Temple's bound by hand for the lowest S level of charges −1, −1, +5 with masses 8, 1, ∞

Particles 1, 2 and 3 have charges −1, −1, +5 and masses 8, 1, ∞, and move in continuous space. With ħ = 1,
H = p₁²/16 + p₂²/2 − 5/r₁ − 5/r₂ + 1/r₁₂,
where r₁ and r₂ are measured from particle 3.
The S sector has L = 0 and even parity. Its continuum starts at E∞ = −100, the 1s energy of the pair (1, 3). Enclose its lowest level E₁ with a single exponential, relative to the binding energy B = E∞ − E₁.

Bounds are rounded outwards (lower ones down, upper ones up). Gaps and the final percentages come from the printed numbers.

The next level. Removing the positive term 1/r₁₂ lowers the first levels to −112.5 (1s1s), −103.125 (1s2s) and −101.3888… (1s3s). On 1s1s and 1s2s, r₁₂ has the matrix D ≈ [0.30307, −0.11111; −0.11111, 1.2008], and by Cauchy–Schwarz 1/r₁₂ is at least the operator that is D⁻¹ on them and 0 elsewhere (Bazley's projection). Adding D⁻¹ to their energies gives [−109.0846, 0.3160; 0.3160, −102.2630], with eigenvalues −109.099 and −102.248. 1s3s and the higher states stay put, so, rounding down, E₂ ≥ −102.25. With no level in between, (H − E₁)(H + 102.25) ≥ 0, which is Temple's E₁ ≥ ⟨H⟩ − σ²/(−102.25 − ⟨H⟩) for a state with ⟨H⟩ < −102.25 and variance σ².

An uncorrelated function. Take φ = exp(−40r₁ − 4.2r₂), with θᵢ the angle at particle i:
Hφ/φ = −108.82 − 0.8/r₂ + 1/r₁₂.
Here ⟨1/r₂⟩ = 4.2 and ⟨1/r₁₂⟩ ≈ 4.12776, so ⟨H⟩ ≈ −108.82000 − 3.36000 + 4.12776 = −108.05224, which rounds up to −108.052. Also ⟨1/r₁₂²⟩ ≈ 32.8435, ⟨1/r₂²⟩ = 35.28 and ⟨1/(r₂r₁₂)⟩ ≈ 30.4107. The covariances of 1/r₂ and 1/r₁₂ are
[17.640, 13.074; 13.074, 15.805].
Weighted by the coefficients in Hφ/φ, the diagonal gives 11.2896 + 15.8050 and the cross terms −20.9184, so σ² ≈ 6.176. Subtracting 6.176/5.802 gives −109.117 ≤ E₁ ≤ −108.052.

A correlated function. Take φ = exp(−40r₁ − 4.6r₂ + 0.45r₁₂):
Hφ/φ ≈ −110.6939 − 0.4/r₂ + 0.49375/r₁₂ + 2.25 cos θ₁ + 2.07 cos θ₂.
Here ⟨1/r₂⟩ ≈ 4.1576, ⟨1/r₁₂⟩ ≈ 4.0725, ⟨cos θ₁⟩ ≈ 0.11306 and ⟨cos θ₂⟩ ≈ 0.98314, so ⟨H⟩ ≈ −110.6939 − 1.6630 + 2.0108 + 0.2544 + 2.0351 = −108.0566, which rounds up to −108.056. The covariances of 1/r₂, 1/r₁₂, cos θ₁ and cos θ₂ are
[17.4, 12.8, 0.320, −0.155; 12.8, 15.3, −0.0163, −0.142; 0.320, −0.0163, 0.330, −0.00355; −0.155, −0.142, −0.00355, 0.00440].
Weighted by the coefficients in Hφ/φ, the diagonal gives 2.78 + 3.73 + 1.67 + 0.02 and the cross terms −5.73, so σ² ≈ 2.47. Subtracting 2.47/5.806 gives −108.482 ≤ E₁ ≤ −108.056.

For scale, a separate calculation with 111 Hylleraas terms gives −108.07090 ≤ E₁ ≤ −108.07079, whose upper end gives B ≈ 8.07. These are several choices of exp(−αr₁ − βr₂ + γr₁₂), some tuned on a coarse grid:
choice | α, β, γ | E₁ ≤ | σ² | E₁ ≥ | gap/B
hydrogenic | 40, 5, 0 | −107.616 | 21.75 | −111.67 | 0.50
tuned for ⟨H⟩ at γ = 0 | 40, 4, 0 | −108.063 | 6.40 | −109.164 | 0.14
tuned for Temple at γ = 0 | 40, 4.2, 0 | −108.052 | 6.176 | −109.117 | 0.13
tuned for ⟨H⟩ | 40, 4.2, 0.15 | −108.067 | 4.18 | −108.786 | 0.089
tuned for Temple | 40, 4.6, 0.45 | −108.056 | 2.47 | −108.482 | 0.053
exact cusps | 40, 5, 8/9 | −108.0274 | 6.4511 | −109.145 | 0.14

One more term, ψ = (1 + t f) exp(−40r₁ − 4.6r₂ + 0.45r₁₂), with t chosen for the lower bound:
f | t | E₁ ≤ | σ² | E₁ ≥ | gap/B
r₁₂² | −0.25 | −108.017 | 2.111 | −108.384 | 0.045
r₁r₂ cos θ₃ | 0.79 | −108.063 | 1.445 | −108.312 | 0.031
r₂² | 0.36 | −108.046 | 2.40 | −108.461 | 0.051
The table leaves out f = r₁₂, (r₁ − r₂)², r₁r₂, r₁, r₂ and (r₁₂ − r₂), each of which removes under 3% of the lower bound's error. For f = r₁r₂ cos θ₃, in Lehmann's form, E₁ ≥ −102.25 + ‖(H + 102.25)ψ‖²/⟨ψ|H + 102.25|ψ⟩ ≈ −102.25 − (36.184 − 2.4014t + 1.5093t²)/(5.8067 + 0.015233t − 0.011164t²), which at t = 0.79 is at least −108.312.

Measured from −108.07079, that function's upper bound is 0.097% of B higher and its lower bound 3.0% lower, against 55% without repulsion. Bazley's small matrix itself gives E₁ ≥ −109.10, which is 13% lower.